Anticommuting sets for six Pauli strings on four qubits

Each site has a spin ½ with Pauli matrices X, Y, Z, and a string is a product of these. Enclose the lowest eigenvalue E₀ of
  (a) H = −3X₂ − 3Y₁Z₃ − 3X₁X₄ + 3Z₂X₄ − X₁X₃Y₄ + 2Z₂X₃X₄
  (b) H = −4X₂ + 2Y₁Z₃ + X₁X₄ + 4Z₂X₄ + 3X₁X₃Y₄ + Z₂X₃X₄
  (c) H = −X₂ − Y₁Z₃ − X₁X₄ − 2Z₂X₄ − 2X₁X₃Y₄ + 3Z₂X₃X₄

Bounds are rounded outwards (lower ones down, upper ones up). Percentages come from the rounded numbers as printed.

(a) Giving each term its own lowest eigenvalue, E₀ ≥ −15. These terms anticommute:
  X₂ with Z₂X₄, Z₂X₃X₄
  Y₁Z₃ with X₁X₄, Z₂X₃X₄
  X₁X₄ with X₁X₃Y₄
  Z₂X₄ with X₁X₃Y₄
  X₁X₃Y₄ with Z₂X₃X₄
A sum Σ aP of mutually anticommuting strings squares to Σ a², so it is at least −√(Σ a²). Splitting the terms into such groups,
  −3X₂ + 3Z₂X₄ ≥ −√(9 + 9) = −3√2
  −3Y₁Z₃ − 3X₁X₄ ≥ −√(9 + 9) = −3√2
  2Z₂X₃X₄ − X₁X₃Y₄ ≥ −√(4 + 1) = −√5
and E₀ ≥ −6√2 − √5 ≥ −10.7214.

Putting a = ⟨P⟩ gives Σ⟨P⟩² ≤ 1 on any such set. These inequalities can be added with weights, even where the sets overlap. The weighted sets
  6 × {Y₁Z₃, X₁X₄}
  4 × {X₂, Z₂X₄}
  3 × {X₂, Z₂X₃X₄}
  1 × {Y₁Z₃, Z₂X₃X₄}
  2 × {Z₂X₄, X₁X₃Y₄}
add up to 7⟨X₂⟩² + 7⟨Y₁Z₃⟩² + 6⟨X₁X₄⟩² + 6⟨Z₂X₄⟩² + 2⟨X₁X₃Y₄⟩² + 4⟨Z₂X₃X₄⟩² ≤ 16. By Cauchy–Schwarz, with each squared coupling divided by its coefficient in that sum,
  ⟨H⟩² ≤ 16·(9/7 + 9/7 + 9/6 + 9/6 + 1/2 + 4/4) = 792/7,
so E₀ ≥ −10.6369.

For an upper bound, take these blocks side by side (unnormalized, with Z = 1 on ↑):
  5|↑↑⟩ + (4 − 3i)|↑↓⟩ + (−4 + 3i)|↓↑⟩ − 5|↓↓⟩ on sites 1 and 3, with ⟨X₁⟩ = −4/5, ⟨X₃⟩ = 4/5, ⟨X₁X₃⟩ = −1, ⟨Y₁Z₃⟩ = 3/5
  7|↑↑⟩ + (−7 − i)|↑↓⟩ + 2|↓↑⟩ + (−2 − i)|↓↓⟩ on sites 2 and 4, with ⟨X₂⟩ = 29/54, ⟨X₄⟩ = −53/54, ⟨Y₄⟩ = −1/6, ⟨Z₂X₄⟩ = −5/6
A term's mean is the product of its parts' means in the blocks. This gives ⟨H⟩ = −3·(29/54) − 3·(3/5) − 3·(−4/5)·(−53/54) + 3·(−5/6) − (−1)·(−1/6) + 2·(−5/6)·(4/5) = −293/30 ≤ −9.7666.

Hence −10.6369 ≤ E₀ ≤ −9.7666, a gap of 8.9% of the trial energy's depth below the spectrum's mean (at 0). Numerically (uncertified) E₀ ≈ −9.8999, so the lower bound has 85% of the slack.

(b) Term by term, E₀ ≥ −15. Grouping the terms,
  −4X₂ + 4Z₂X₄ ≥ −√(16 + 16) = −4√2
  2Y₁Z₃ + X₁X₄ ≥ −√(4 + 1) = −√5
  Z₂X₃X₄ + 3X₁X₃Y₄ ≥ −√(1 + 9) = −√10
and E₀ ≥ −4√2 − √5 − √10 ≥ −11.0552.

The weighted sets
  3 × {Y₁Z₃, X₁X₄}
  6 × {X₂, Z₂X₄}
  2 × {X₂, Z₂X₃X₄}
  1 × {Y₁Z₃, Z₂X₃X₄}
  6 × {Z₂X₄, X₁X₃Y₄}
add up to 8⟨X₂⟩² + 4⟨Y₁Z₃⟩² + 3⟨X₁X₄⟩² + 12⟨Z₂X₄⟩² + 6⟨X₁X₃Y₄⟩² + 3⟨Z₂X₃X₄⟩² ≤ 18. By Cauchy–Schwarz,
  ⟨H⟩² ≤ 18·(16/8 + 4/4 + 1/3 + 16/12 + 9/6 + 1/3) = 117,
so E₀ ≥ −3√13 ≥ −10.8167.

For an upper bound, start from the uniform mixture with X₂ = 1, Y₁Z₃ = X₁X₃Y₄ = −1. With c = cos θ and s = sin θ, U = exp(iθG/2) has U†PU = cP + i·sPG if P anticommutes with G. Apply U in turn for
  G = Y₂X₄, c₁ = 15/17, s₁ = −8/17
  G = Z₁Z₃X₄, c₂ = 40/41, s₂ = 9/41
Only products of the fixed strings have nonzero means in the starting state, so ⟨X₂⟩ = c₁ = 15/17, ⟨Y₁Z₃⟩ = −c₂ = −40/41, ⟨X₁X₄⟩ = −s₂ = −9/41, ⟨Z₂X₄⟩ = s₁ = −8/17, ⟨X₁X₃Y₄⟩ = −c₁c₂ = −600/697, ⟨Z₂X₃X₄⟩ = 0. This gives ⟨H⟩ = −4·(15/17) + 2·(−40/41) − 9/41 + 4·(−8/17) + 3·(−600/697) = −7085/697 ≤ −10.1649.

Hence −10.8167 ≤ E₀ ≤ −10.1649, a gap of 6.4% of the trial energy's depth below the spectrum's mean (at 0). Numerically E₀ ≈ −10.2852, so the lower bound has 82% of the slack.

(c) Term by term, E₀ ≥ −10. Grouping the terms,
  −X₂ − 2Z₂X₄ ≥ −√(1 + 4) = −√5
  −Y₁Z₃ − X₁X₄ ≥ −√(1 + 1) = −√2
  3Z₂X₃X₄ − 2X₁X₃Y₄ ≥ −√(9 + 4) = −√13
and E₀ ≥ −√2 − √5 − √13 ≥ −7.2559.

The weighted sets
  2 × {Y₁Z₃, X₁X₄}
  3 × {X₂, Z₂X₃X₄}
  1 × {Y₁Z₃, Z₂X₃X₄}
  4 × {Z₂X₄, X₁X₃Y₄}
  2 × {X₁X₃Y₄, Z₂X₃X₄}
add up to 3⟨X₂⟩² + 3⟨Y₁Z₃⟩² + 2⟨X₁X₄⟩² + 4⟨Z₂X₄⟩² + 6⟨X₁X₃Y₄⟩² + 6⟨Z₂X₃X₄⟩² ≤ 12. By Cauchy–Schwarz,
  ⟨H⟩² ≤ 12·(1/3 + 1/3 + 1/2 + 4/4 + 4/6 + 9/6) = 52,
so E₀ ≥ −2√13 ≥ −7.2112.

For an upper bound, take these blocks side by side:
  4|↑↑⟩ + (−4 − i)|↑↓⟩ + (4 + i)|↓↑⟩ − 4|↓↓⟩ on sites 1 and 3, with ⟨X₁⟩ = 32/33, ⟨X₃⟩ = −32/33, ⟨X₁X₃⟩ = −1, ⟨Y₁Z₃⟩ = 8/33
  6|↑↑⟩ + (6 − 2i)|↑↓⟩ + (1 + i)|↓↑⟩ + (1 − i)|↓↓⟩ on sites 2 and 4, with ⟨X₂⟩ = 7/20, ⟨X₄⟩ = ⟨Z₂X₄⟩ = 9/10, ⟨Y₄⟩ = −7/20
This gives ⟨H⟩ = −7/20 − 8/33 − (32/33)·(9/10) − 2·(9/10) − 2·(−1)·(−7/20) + 3·(9/10)·(−32/33) = −79/12 ≤ −6.5833.

Hence −7.2112 ≤ E₀ ≤ −6.5833, a gap of 9.5% of the trial energy's depth below the spectrum's mean (at 0). Numerically E₀ ≈ −6.6529, so the lower bound has 89% of the slack.